A sum of squares for three coupled anharmonic coordinates

(a) A particle in three dimensions has H = −∇² + V with V = 9x⁴ − 2x²z² + y⁴/4 + y²z²/4 + z⁴ (ħ²/2m = 1). E₀ is its lowest energy. Enclose E₀ between a sum of squares and a Gaussian.
(b) As in (a), with V = 9x⁴ − 2x²z² + y⁴ + y²z²/4 + z⁴.
(c) As in (a), with V = 9x⁴ − 2x²z² + 2y⁴ + y²z²/4 + z⁴.

Bounds are rounded outwards (lower ones down, upper ones up). Gaps and percentages come from the rounded numbers as printed.

(a) For any real vector field W, H = ΣAᵢ†Aᵢ + U with Aᵢ = ∂ᵢ + Wᵢ and U = V + div W − |W|². So E₀ ≥ min U.

W = (x, y, z) has div W = 3 and |W|² = x² + y² + z², so
  U = 9x⁴ − 2x²z² + y⁴/4 + y²z²/4 + z⁴ − x² − y² − z² + 3
    = 9(x² − z²/9 − 1/18)² + (1/4)(y² + z²/2 − 2)² + (119/144)(z² − 44/119)² + 885/476
and E₀ ≥ 885/476 > 1.85.

W = (5x/3, 2y/3, z) has div W = 10/3 and |W|² = 25x²/9 + 4y²/9 + z², so
  U = 9x⁴ − 2x²z² + y⁴/4 + y²z²/4 + z⁴ − 25x²/9 − 4y²/9 − z² + 10/3
    = 9(x² − z²/9 − 14/81)² + (1/4)(y² + z²/2 − 8/9)² + (119/144)(z² − 104/153)² + x²/3 + 3422/1377
and E₀ ≥ 3422/1377 > 2.48.

Upper bound. Let ψ² be Gaussian with variances (α, β, δ) and mean 0, so that its kinetic energy is 1/(4α) + 1/(4β) + 1/(4δ). Here ⟨V⟩ = 27α² − 2αδ + 3β²/4 + βδ/4 + 3δ². With α = 1/6, β = 2/3 and δ = 1/3, E₀ ≤ (3/2 + 3/8 + 3/4) + (3/4 − 1/9 + 1/3 + 1/18 + 1/3) = 287/72 < 3.99.

So 2.48 ≤ E₀ ≤ 3.99, a gap of 39% of the zero-point energy. Numerically (uncertified) E₀ ≈ 3.851. On the same scale the lower bounds 1.85 and 2.48 miss it by 52% and 36%, and the upper by 3.6%.

(b) W = (x, y, z) has div W = 3 and |W|² = x² + y² + z², so
  U = 9x⁴ − 2x²z² + y⁴ + y²z²/4 + z⁴ − x² − y² − z² + 3
    = 9(x² − z²/9 − 1/18)² + (y² + z²/8 − 1/2)² + (503/576)(z² − 284/503)² + 4917/2012
and E₀ ≥ 4917/2012 > 2.44.

W = (2x, y, z) has div W = 4 and |W|² = 4x² + y² + z², so
  U = 9x⁴ − 2x²z² + y⁴ + y²z²/4 + z⁴ − 4x² − y² − z² + 4
    = 9(x² − z²/9 − 2/9)² + (y² + z²/8 − 1/2)² + (503/576)(z² − 380/503)² + 1412/503
and E₀ ≥ 1412/503 > 2.80.

Upper bound. Here ⟨V⟩ = 27α² − 2αδ + 3β² + βδ/4 + 3δ². With α = 1/6, β = 1/3 and δ = 1/3, E₀ ≤ (3/2 + 3/4 + 3/4) + (3/4 − 1/9 + 1/3 + 1/36 + 1/3) = 13/3 < 4.34.

So 2.80 ≤ E₀ ≤ 4.34, a gap of 36% of the zero-point energy. Numerically (uncertified) E₀ ≈ 4.225. On the same scale the lower bounds 2.44 and 2.80 miss it by 42% and 34%, and the upper by 2.7%.

(c) W = (x, y, z) has div W = 3 and |W|² = x² + y² + z², so
  U = 9x⁴ − 2x²z² + 2y⁴ + y²z²/4 + z⁴ − x² − y² − z² + 3
    = 9(x² − z²/6 − 1/18)² + 2(y² + z²/16 − 1/4)² + (95/128)(z² − 212/285)² + x²z² + 8333/3420
and E₀ ≥ 8333/3420 > 2.43.

W = (2x, 3y/2, z) has div W = 9/2 and |W|² = 4x² + 9y²/4 + z², so
  U = 9x⁴ − 2x²z² + 2y⁴ + y²z²/4 + z⁴ − 4x² − 9y²/4 − z² + 9/2
    = 9(x² − y²/36 − z²/9 − 2/9)² + (287/144)(y² + 2z²/41 − 170/287)² + (145/164)(z² − 109/145)² + x²y²/2 + 5799/2030
and E₀ ≥ 5799/2030 > 2.85.

Upper bound. Here ⟨V⟩ = 27α² − 2αδ + 6β² + βδ/4 + 3δ². With α = 1/6, β = 1/3 and δ = 1/3, E₀ ≤ (3/2 + 3/4 + 3/4) + (3/4 − 1/9 + 2/3 + 1/36 + 1/3) = 14/3 < 4.67.

So 2.85 ≤ E₀ ≤ 4.67, a gap of 40% of the zero-point energy. Numerically (uncertified) E₀ ≈ 4.494. On the same scale the lower bounds 2.43 and 2.85 miss it by 46% and 37%, and the upper by 3.9%.